Density-matrix bounds for quartet BeN as its bond stretches, (5e, 7o)

The bond length is set to r = 1.4, 1.62, 1.9, 2.3, 2.8, 3.2 and 4 Å. At each point H is the Coulomb Hamiltonian of 5 electrons in the 7 natural orbitals of a ⁴A₂ CASSCF/cc-pVTZ solution, with 3 inner orbitals (3 a₁) kept full. This finite model is defined by its integrals in double precision, and its lower bounds say nothing about the continuum.

Orbitals at 1.62 Å (C2v labels; main atomic weights; outer means beyond the valence shells):
1 (a₁): σ; N 2p 70%, Be 2s 15%
2 (a₁): σ on Be; Be 2s 71%, Be 2p 22%
3 (b₁), 4 (b₂): N 2pπ
5 (a₁): σ*; Be 2p 50%, Be 2s 10%, non-valence 28%
6 (b₁), 7 (b₂): partly outer N pπ

E(r) is H's lowest quartet eigenvalue, in millihartree (mEh) from −69.004 hartree. The correlation energy will mean its depth below Φ, the high-spin determinant of these orbitals with most weight in that state. How do the lower bounds hold up along this path, and what do they prove about its shape?

Energy bounds are rounded outwards (lower ones down, upper ones up). The gaps and percentages that follow come from the printed numbers, and are rounded up where marked ≤.

⟨H⟩ is linear in the one- and two-electron density matrices (the moments), so its minimum under conditions that every state obeys is a lower bound, here certified in interval arithmetic. The minimizing moments are called the optimum. With annihilators a, occupations n = a†a and their total N, ⟨B†B⟩ ≥ 0 for any linear combination B of monomials aa (D), a†a† (Q) or a†a (G). For aaa (T1) or a†aa (T2), the three-electron terms cancel in ⟨B†B + BB†⟩ ≥ 0. With S_z = S = 3/2, the sum rules are ⟨X(N↑ − 4)⟩ = ⟨X(N↓ − 1)⟩ = ⟨XS₊⟩ = 0 for X = 1 or a†a.

Full CI gives the trial state Ψ (⁴A₂), which is numerically exact, so the gaps below are the lower bounds' own slack.
r | natural occupations | weight of Φ | correlation energy | E ≤
1.4 Å | 1.98 1.00 0.99 0.99 0.02 0.01 0.01 | 0.98 | 37.6 | −20.853
1.62 Å | 1.97 1.00 0.99 0.99 0.02 0.01 0.01 | 0.98 | 43.2 | −43.339
1.9 Å | 1.96 1.00 0.99 0.99 0.04 0.01 0.01 | 0.96 | 51.2 | −26.839
2.3 Å | 1.90 1.00 0.99 0.99 0.10 0.01 0.01 | 0.91 | 66.2 | 6.720
2.8 Å | 1.89 1.00 1.00 1.00 0.11 0.00 0.00 | 0.93 | 31.3 | 16.019
3.2 Å | 1.90 1.00 1.00 1.00 0.10 0.00 0.00 | 0.94 | 24.3 | 13.731
4 Å | 1.89 1.00 1.00 1.00 0.11 0.00 0.00 | 0.95 | 23.4 | 11.586

Lower bounds, with each gap as a share of the correlation energy:
r | DQ | DQG | DQG+T1 | DQG+T1+T2
1.4 Å | −109.5 (236%) | −21.523 (1.8%) | −21.135 (0.75%) | −20.855 (≤ 0.0054%)
1.62 Å | −148.9 (244%) | −44.175 (1.9%) | −43.772 (1.0%) | −43.353 (0.032%)
1.9 Å | −169.4 (278%) | −27.885 (2.0%) | −27.492 (1.3%) | −26.863 (0.047%)
2.3 Å | −203 (317%) | 5.476 (1.9%) | 6.139 (0.88%) | 6.693 (0.041%)
2.8 Å | −240 (818%) | 15.596 (1.4%) | 15.941 (0.25%) | 16.015 (0.013%)
3.2 Å | −270 (1168%) | 13.561 (0.70%) | 13.699 (0.13%) | 13.729 (≤ 0.0083%)
4 Å | −312 (1383%) | 11.559 (0.12%) | 11.580 (0.026%) | 11.585 (≤ 0.0043%)
mean seconds | 0.2 | 0.5 | 0.9 | 5.8

Next is the DQG optimum, uncertified. An eigenvalue is the least value of a condition's mean square over B with coefficients of norm 1 (– if above −10⁻⁵).
r | DQG gap | largest difference from Ψ's occupations | T1 eigenvalue | T2 eigenvalue | gap closed by T1
1.4 Å | 0.670 | 0.0009 | −0.00067 | −0.00098 | 58%
1.62 Å | 0.836 | 0.0015 | −0.0011 | −0.0013 | 48%
1.9 Å | 1.046 | 0.0026 | −0.00075 | −0.0012 | 38%
2.3 Å | 1.244 | 0.0039 | −0.0013 | −0.0017 | 53%
2.8 Å | 0.423 | 0.0022 | −0.0010 | −0.0014 | 82%
3.2 Å | 0.170 | 0.0007 | −0.00060 | −0.0011 | 81%
4 Å | 0.027 | 0.0001 | −0.00011 | −0.00079 | 78%

At 1.62 Å, Ψ has the leading weights |2111000⟩ 0.977, |0111200⟩ 0.0051, |1101110⟩ 0.0045 (digits are occupations of that point's natural orbitals, in order). The DQG optimum violates T1, for example on orbitals 2 [σ on Be], 3, 4 [N 2pπ] and 6, 7 [partly outer N pπ]. Take B₁ = a₄↑a₃↑a₂↑ and B₂ = a₇↑a₆↑a₂↑ (braces are anticommutators).
rounded mean of | Ψ | DQG
{B₁†, B₁} = n₂↑n₃↑n₄↑ + (1−n₂↑)(1−n₃↑)(1−n₄↑) = 1 − n₂↑ − n₃↑ − n₄↑ + n₂↑n₃↑ + n₂↑n₄↑ + n₃↑n₄↑ | 0.9844 | 0.9853
{B₂†, B₂} = n₂↑n₆↑n₇↑ + (1−n₂↑)(1−n₆↑)(1−n₇↑) | 0.0034 | 0.0030
{B₁†, B₂} = [n₂↑ + (1−n₂↑)]a†₃↑a†₄↑a₇↑a₆↑ = a†₃↑a†₄↑a₇↑a₆↑ | 0.0523 | 0.0586
In the last column the cross term's size exceeds the Cauchy–Schwarz limit √(0.9853×0.0030) = 0.0544. For B = B₁ − 14B₂, ⟨B†B + BB†⟩ = 0.9853 + 196×0.0030 − 28×0.0586 = −0.0675, against 0.1864 in Ψ. Alone, this 2×2 block gives E ≥ −44.160, closing 1.8% of the gap.

That optimum also violates T2, for example on orbitals 1 [σ], 2 [σ on Be], 3, 4 [N 2pπ] and 6, 7 [partly outer N pπ]. Take B₁ = a†₆↑a₄↑a₂↑, B₂ = a†₃↑a₇↑a₁↑ and B₃ = a†₃↑a₇↑a₂↑, with {B₁†, B₂} = 0.
rounded mean of | Ψ | DQG
{B₁†, B₁} = n₂↑n₄↑(1−n₆↑) + (1−n₂↑)(1−n₄↑)n₆↑ = n₆↑ + n₂↑n₄↑ − n₂↑n₆↑ − n₄↑n₆↑ | 0.98474 | 0.98539
{B₂†, B₂} = n₁↑(1−n₃↑)n₇↑ + (1−n₁↑)n₃↑(1−n₇↑) | 0.00932 | 0.01021
{B₃†, B₃} = n₂↑(1−n₃↑)n₇↑ + (1−n₂↑)n₃↑(1−n₇↑) | 0.00372 | 0.00340
{B₁†, B₃} = −[n₂↑ + (1−n₂↑)]a†₃↑a†₄↑a₇↑a₆↑ = −a†₃↑a†₄↑a₇↑a₆↑ | −0.05234 | −0.05860
{B₂†, B₃} = [(1−n₃↑)n₇↑ − n₃↑(1−n₇↑)]a†₁↑a₂↑ = −(n₃↑ − n₇↑)a†₁↑a₂↑ | 0.00143 | 0.00178
For B = B₁ − 2B₂ + 14B₃, the last column gives ⟨B†B + BB†⟩ = 0.98539 + 4×0.01021 + 196×0.00340 − 28×0.05860 − 56×0.00178 = −0.04785, against 0.20554 in Ψ. Alone, this 3×3 block gives E ≥ −44.169, closing 0.7% of the gap.

At 2.3 Å, where the DQG gap is largest in mEh, Ψ has the leading weights |2111000⟩ 0.914, |1111100⟩ 0.055, |0111200⟩ 0.016. The DQG optimum violates T1, for example on orbitals 3 [N 2pπ] and 6 [outer N pπ]. For B = a₆↑a₃↓a₃↑, {B†, B} = n₃↑n₃↓n₆↑ + (1−n₃↑)(1−n₃↓)(1−n₆↑) = 1 − n₃↑ − n₃↓ − n₆↑ + n₃↑n₃↓ + n₃↑n₆↑ + n₃↓n₆↑ has the mean 0.0001 in Ψ, but −0.0003 in that optimum. Alone, this inequality gives E ≥ 5.486, closing 0.8% of the gap.

That optimum also violates T2, for example on orbitals 1 [σ], 3 [N 2pπ], 5 [σ*] and 6 [outer N pπ]. Take B₁ = a†₁↓a₆↑a₃↓ and B₂ = a†₅↑a₆↑a₃↑.
rounded mean of | Ψ | DQG
{B₁†, B₁} = (1−n₁↓)n₃↓n₆↑ + n₁↓(1−n₃↓)(1−n₆↑) = n₁↓ − n₁↓n₃↓ − n₁↓n₆↑ + n₃↓n₆↑ | 0.9294 | 0.9267
{B₂†, B₂} = n₃↑(1−n₅↑)n₆↑ + (1−n₃↑)n₅↑(1−n₆↑) | 0.0022 | 0.0014
{B₁†, B₂} = [n₆↑ + (1−n₆↑)]a†₃↓a†₅↑a₃↑a₁↓ = a†₃↓a†₅↑a₃↑a₁↓ | −0.0412 | −0.0416
In the last column the cross term's size exceeds the Cauchy–Schwarz limit √(0.9267×0.0014) = 0.0360. For B = B₁ + 18B₂, ⟨B†B + BB†⟩ = 0.9267 + 324×0.0014 − 36×0.0416 = −0.1173, against 0.1590 in Ψ. Alone, this 2×2 block gives E ≥ 5.485, closing 0.7% of the gap.

One point's lower bound and another's upper bound enclose E(4 Å) − E(1.62 Å), which the trial energies put at 54.925.
conditions | at least | at most | width over that
DQG | 11.559 − (−43.339) = 54.898 | 11.586 − (−44.175) = 55.761 | 1.6%
DQG+T1 | 11.580 − (−43.339) = 54.919 | 11.586 − (−43.772) = 55.358 | 0.80%
DQG+T1+T2 | 11.585 − (−43.339) = 54.924 | 11.586 − (−43.353) = 54.939 | 0.027%
DQG proves that 1.62 Å is the lowest of these points in this orbital space, whereas DQ cannot rule out 1.4 Å, 1.9 Å, 2.3 Å, 2.8 Å, 3.2 Å or 4 Å.